Bound states of a network with twelve attractive vertices and two leads

The wires are AB, AD, BE, FG, FI, IK, LM of length 1; AC, EG, FH, JN of length 2; CD, CF, GJ, IL, KN of length 3. Half-infinite leads start at H and K. A continuous ψ has the energy ∫ψ′² + Σαψ(vertex)², with α = −2 at C, D, E, H and M; α = −1 at B, G, I, J, K, L and N; α = 0 at A and F. Count the levels λ = −κ² below the continuum, and bound them.

Bounds on λ and κ are rounded outwards (lower ones down, upper ones up), and for the supersolution κ coth κℓ is rounded down and κ/sinh κℓ up. Percentages and factors come from the printed bounds, and are rounded up.

For given vertex values, named after the vertices, the least energy is approached with ψ linear on the wires and nearly constant on the leads:

5A²/2 + B² − 5C²/6 − 2D²/3 − E²/2 + 17F²/6 + 5G²/6 − 3H²/2 + 4I²/3 − J²/6 + K²/3 + L²/3 − M² − N²/6 − 2AB − AC − 2AD − 2BE − 2CD/3 − 2CF/3 − EG − 2FG − FH − 2FI − 2GJ/3 − 2IK − 2IL/3 − JN − 2KN/3 − 2LM
= −(3/2)(H + F/3)² − (M + L)² + (4/3)(L − I/4)² + (B − A − E)² − (2/3)(D + 3A/2 + C/2)² + 3(A − E/3)² − (2/3)(C + F/2)² − (11/6)(E + 3G/11)² + (19/6)(F − 6G/19 − 6I/19)² + (410/627)(G − 99I/205 − 209J/410)² + (641/820)(I − 132J/641 − 820K/641)² − (237/641)(J + 44K/79 + 641N/474)² − (197/237)(K + 13N/197)² + (1213/2364)N².

With seven negative squares, there are exactly seven negative levels.

Cutting every wire at its midpoint lowers all levels, and forcing ψ = 0 at a vertex's neighbours raises the lowest. Either way, each attractive vertex is left at the centre of a star, whose κ solves one equation.

vertex | cut star | pinned star
B | κ[2 tanh(κ/2)] = 1, κ ≤ 1.044 | unbound: Σ1/ℓ = 2 ≥ 1
C | κ[tanh(κ) + 2 tanh(3κ/2)] = 2, κ ≤ 0.839 | κ[coth(2κ) + 2 coth(3κ)] = 2, κ ≥ 0.605
D | κ[tanh(κ/2) + tanh(3κ/2)] = 2, κ ≤ 1.304 | κ[coth(κ) + coth(3κ)] = 2, κ ≥ 0.787
E | κ[tanh(κ/2) + tanh(κ)] = 2, κ ≤ 1.362 | κ[coth(κ) + coth(2κ)] = 2, κ ≥ 0.742
G | κ[tanh(κ/2) + tanh(κ) + tanh(3κ/2)] = 1, κ ≤ 0.627 | unbound: Σ1/ℓ = 11/6 ≥ 1
H | κ[1 + tanh(κ)] = 2, κ ≤ 1.109 | κ[1 + coth(2κ)] = 2, κ ≥ 0.98
I | κ[2 tanh(κ/2) + tanh(3κ/2)] = 1, κ ≤ 0.693 | unbound: Σ1/ℓ = 7/3 ≥ 1
J, N | κ[tanh(κ) + tanh(3κ/2)] = 1, κ ≤ 0.714 | κ[coth(2κ) + coth(3κ)] = 1, κ ≥ 0.323
K | κ[1 + tanh(κ/2) + tanh(3κ/2)] = 1, κ ≤ 0.524 | unbound: Σ1/ℓ = 4/3 ≥ 1
L | κ[tanh(κ/2) + tanh(3κ/2)] = 1, κ ≤ 0.816 | unbound: Σ1/ℓ = 4/3 ≥ 1
M | κ[tanh(κ/2)] = 2, κ ≤ 2.4 | κ[coth(κ)] = 2, κ ≥ 1.91

So −5.76 ≤ λ₁ ≤ −3.64.

For given vertex values, the least energy plus κ²∫ψ² is a quadratic form. Its matrix Q has the diagonal α + κ×(leads) + Σκ coth κℓ and the off-diagonals −κ/sinh κℓ. At κ = 2.03, (κ coth κℓ, κ/sinh κℓ) is (2.101, 0.543) for ℓ = 1; (2.031, 0.071) for ℓ = 2; (2.030, 0.010) for ℓ = 3. Rounded down and applied to (1, 1, 1, 1, 1, 1, 1, 1, 1, 1, 1, 4, 22, 1), Q gives

A: 6.233×1 − 0.543×(1 + 1) − 0.071×1 = 5.076
B: 3.202×1 − 0.543×(1 + 1) = 2.116
C: 4.091×1 − 0.071×1 − 0.010×(1 + 1) = 4
D: 2.131×1 − 0.543×1 − 0.010×1 = 1.578
E: 2.132×1 − 0.543×1 − 0.071×1 = 1.518
F: 8.263×1 − 0.010×1 − 0.543×(1 + 1) − 0.071×1 = 7.096
G: 5.162×1 − 0.071×1 − 0.543×1 − 0.010×1 = 4.538
H: 2.061×1 − 0.071×1 = 1.99
I: 5.232×1 − 0.543×(1 + 1) − 0.010×4 = 4.106
J: 3.061×1 − 0.010×1 − 0.071×1 = 2.98
K: 5.161×1 − 0.543×1 − 0.010×1 = 4.608
L: 3.131×4 − 0.010×1 − 0.543×22 = 0.568
M: 0.101×22 − 0.543×4 = 0.05
N: 3.061×1 − 0.071×1 − 0.010×1 = 2.98

Such a positive vector with no negative row (a supersolution) makes Q positive semidefinite, so λ₁ ≥ −4.1209. In general Q has one negative pivot for each level below −κ². Take the pivots from A to N.

At κ = 2.024 they are 6.22, 3.14, 4.07, 2.07, 2.03, 8.24, 5.11, 2.05, 5.18, 3.05, 5.09, 3.12, 0.00095, 3.05, and at 2.023 the negative one is M's −0.00010, so −4.0966 ≤ λ₁ ≤ −4.0925.
At κ = 1.096 they are 3.87, 1.57, 1.30, 0.260, 0.026, 4.96, 0.045, 0.165, 2.04, 0.977, 2.21, 1.47, −1.09, 1.15, and at 1.095 the negative ones are G's −0.25 and M's −1.1, so −1.2013 ≤ λ₂ ≤ −1.1990.
At κ = 0.991 they are 3.64, 1.42, 0.997, 0.045, −0.540, 4.63, 2.33, 0.0026, 1.28, 1.02, 1.73, 1.29, −1.26, 0.942, and at 0.99 the negative ones are E's −0.56, I's −2.3 and M's −1.3, so −0.9821 ≤ λ₃ ≤ −0.9801.
At κ = 0.941 they are 3.54, 1.35, 0.853, −0.063, 0.047, 4.43, 0.309, −0.097, 2.35, 0.894, 1.85, 1.22, −1.34, 0.830, and at 0.94 the negative ones are D's −0.065, G's −0.31, H's −0.092 and M's −1.3, so −0.8855 ≤ λ₄ ≤ −0.8836.
At κ = 0.644 they are 3.02, 0.980, 0.030, −4.54, −0.884, 3.54, 1.47, −0.655, 1.67, 0.397, 0.928, 0.772, −2.00, 0.0024, and at 0.643 the negative ones are D's −4.9, E's −0.89, H's −0.66, M's −2.0 and N's −0.0018, so −0.4148 ≤ λ₅ ≤ −0.4134.
At κ = 0.553 they are 2.89, 0.887, −0.201, 0.073, −1.15, 1.27, 0.569, −1.12, 0.493, 0.122, −2.00, 0.801, −2.03, 0.165, and at 0.552 the negative ones are C's −0.20, E's −1.2, H's −1.7, I's −0.49, M's −2.2 and N's −0.16, so −0.3059 ≤ λ₆ ≤ −0.3047.
At κ = 0.337 they are 2.65, 0.712, −0.670, −0.633, −1.51, 3.29, 0.903, −1.18, 1.16, −0.080, 0.046, −0.640, 0.541, 0.706, and at 0.336 the negative ones are C's −0.67, D's −0.63, E's −1.5, H's −1.2, J's −0.081, L's −0.74 and N's −0.092, so −0.11357 ≤ λ₇ ≤ −0.11289.

Against those upper bounds, κ² of the deepest cut stars overstates the binding energies by at most 41%, 55%, 74%, 40%, a factor of 2.7, a factor of 2.4 and a factor of 5.9, and the supersolution, with κ set just above the numerical ground state's, overstates the first by at most 0.70%.